Moment hierarchy for the spin-5/2 Heisenberg model on the J₁–J₂ triangular lattice, J = (1, 0.5)

Spins 5/2 sit on the infinite J₁–J₂ triangular lattice. Its 2D cell has one site (A), and A(1,0) is A shifted by (1,0) cells. Each cell's six bonds form two symmetry classes:
class 1, J₁ = 1: A–A(1,0), A–A(0,1), A–A(1,−1) (first neighbours, making a connected net)
class 2, J₂ = 0.5: A–A(1,1), A–A(2,−1), A–A(1,−2) (second neighbours, making separate nets)
H = Σ J Sᵢ·Sⱼ counts each bond once, with ħ = 1. Bound the ground-state energy per site, e.

Bounds and proved ranges are rounded outwards (lower ends down, upper ends up). Gaps and percentages come from the printed numbers.

Let c₁, c₂ be the means of ⟨S·S⟩ over each class. Then e = 3c₁ + 1.5 c₂. Adding angular momenta shows 12c₁ + 6c₂ ≥ −49 on a complete multipartite graph of 1 + 2 + 2 + 2 sites (A, A(1,0), A(−1,0), A(0,1), A(0,−1), A(1,−1), A(−1,1)). Multiplying by 0.25 gives e ≥ −12.2500.

Any state bounds e from above. These repeat a unit along the given cell vectors, perhaps with commuting or disjoint gates on top, so that interval arithmetic can evaluate them on the infinite lattice.
optimized unit | repeated by | e ≤
two unentangled spins | (1,0) (1,−2) | −9.375 + 10⁻⁶
two spins with 12 commuting gates exp(−iθSᶻSᶻ), one a bond, in local axes | (1,0) (1,−2) | −10.0013
two 6-site clusters | (3,−3) (1,3) | −9.7701
one 6-site cluster joined by three 2-site gates | (2,−2) (1,2) | −9.9470

The matrix ⟨P†Q⟩ over any list of operators is positive semidefinite in every state. A ground state averaged over symmetries keeps its energy, so entries can be equated under translations and 12 point operations, and many vanish or coincide by spin symmetries and time reversal. Optimizing over the remaining entries, or moments, is a semidefinite program, whose dual certificate is verified in interval arithmetic. The list is centred on A, with 1 included, and reach is the sum of an operator's sites' distances from the centre, in bonds. For example, with A, A(1,0), A(1,1) as sites 0 to 2, the matrix's real part, summed over components, includes
P \ Q | S₀ | S₁ | S₂ | iS₀×S₁ | iS₀×S₂
S₀ | 35/4 | c₁ | c₂ | −c₁ | −c₂
S₁ | c₁ | 35/4 | c₁ | c₁ | 0
S₂ | c₂ | c₁ | 35/4 | 0 | c₂
iS₀×S₁ | −c₁ | c₁ | 0 | 1225/16 − c₁ − ⟨(S₀·S₁)²⟩ | (35/4)c₁ − Re⟨(S₀·S₁)(S₀·S₂)⟩
iS₀×S₂ | −c₂ | 0 | c₂ | (35/4)c₁ − Re⟨(S₀·S₁)(S₀·S₂)⟩ | 1225/16 − c₂ − ⟨(S₀·S₂)²⟩

rung | operators added (how many) | moments | e ≥ | relative gap to −10.0013 | uncertified c₁, c₂ | seconds
1 | Sᵢ to reach 1 (13) | 6 | −13.1251 | 31% | −2.92, −2.92 | <0.1
2 | Sᵢ to reach 3 (91) | 36 | −13.1251 | 31% | −2.92, −2.92 | <0.1
3 | Sᵢ·Sⱼ on bonds to reach 4 (192) | 263 | −13.1251 | 31% | −2.92, −2.92 | 0.3
4 | Sᵢ×Sⱼ on bonds to reach 3 (114) | 485 | −10.6866 | 6.9% | −2.42, −2.28 | 1
5 | rank-2 SᵢSⱼ on bonds to reach 3 (114) | 485 | −10.6866 | 6.9% | −2.42, −2.28 | 1
6 | products of spins two steps apart to reach 2 (198) | 1282 | −10.2758 | 2.7% | −2.35, −2.15 | 5
7 | Sᵢ to reach 5 (241); Sᵢ·Sⱼ on bonds to reach 6 (450); Sᵢ×Sⱼ on bonds to reach 4 (192); rank-2 SᵢSⱼ on bonds to reach 6 (450) | 3929 | −10.2604 | 2.6% | −2.35, −2.14 | 84
Rank 2 is the symmetric traceless part of the tensor product, and pairs two steps apart get all three products. The levels of a complete multipartite graph of 1 + 2 + 2 + 2 sites require 12c₁ + 6c₂ ≥ −49, but rungs 1, 2 and 3 have −52.56, −52.56 and −52.56. Rung 4 has −42.72. Here and below, a list inherits the bound of any list that it contains, where that is higher than its own solve gave.

Starting from rung 6's −10.2758, each group of operators is either dropped or extended by one shell, and the extensions' gains were used to choose rung 7:
operators | e ≥ if dropped | next reach (how many) | moments | e ≥ if extended
Sᵢ | −12.1463 | 4 (157) | 1306 | −10.2643
Sᵢ·Sⱼ on bonds | −10.3744 | 5 (324) | 1652 | −10.2758
Sᵢ×Sⱼ on bonds | −10.3745 | 4 (192) | 1737 | −10.2758
rank-2 SᵢSⱼ on bonds | −10.2759 | 4 (192) | 1737 | −10.2758
products of spins two steps apart | −10.6866 | 3 (666) | 2822 | −10.2738
Dropping Sᵢ costs most, 1.8705 or 681% of that rung's gap. Of the extensions that were run, that of Sᵢ gains most, 0.0115 or 4.2% of that rung's gap. Adding Sᵢ×Sⱼ on bonds gained 2.4385 at first, but only 0.0987 of that is lost by dropping them now.

Rung 7 raises the −12.2500 worked out above to −10.2604, with a separate certificate that isn't printed. So −10.2604 ≤ e ≤ −10.0013, which is 0.6263 to 0.8854 below the unentangled state's −9.375. Minimizing and maximizing a mean under rung 6 and e ≤ −10.0013 bounds it too.
symmetry-averaged mean | rung 7, uncertified | best trial state | proved range
c₁ | −2.348 | −2.286 | −2.516 to −2.085
c₂ | −2.144 | −2.096 | −2.496 to −1.635 (valid, but the solve stopped short)
S·S on A–A(2,0) (2 steps) | 5.904 | not run | 5.038 to 6.216
S·S on A–A(2,1) (2 steps) | −1.871 | not run | −2.156 to −1.224
S·S on A–A(3,1) (3 steps) | −1.988 | not run | −2.666 to −0.964 (valid, but the solve stopped short)
S·S on A–A(4,0) (3 steps) | 5.738 | not run | ≥ 2.894
S·S on A–A(5,0) (4 steps) | −1.859 | not run | not run

At other values of the spin S, rung 6 and a state with commuting gates, its repeating unit and angles chosen afresh for each row, give these bounds, beside the rung's uncertified means, all divided by S²:
S | e/S² ≥ | e/S² ≤ | relative gap | c₁ | c₂ | S·S on A–A(2,0)
1/2 | −2.3048 | −2.0397 | 13% | −0.60 | −0.34 | 0.72
1 | −1.8778 | −1.7576 | 6.8% | −0.45 | −0.35 | 0.87
3/2 | −1.7456 | −1.6691 | 4.6% | −0.41 | −0.35 | 0.91
2 | −1.6818 | −1.6258 | 3.4% | −0.39 | −0.35 | 0.93
3 | −1.6194 | −1.5832 | 2.3% | −0.37 | −0.34 | 0.96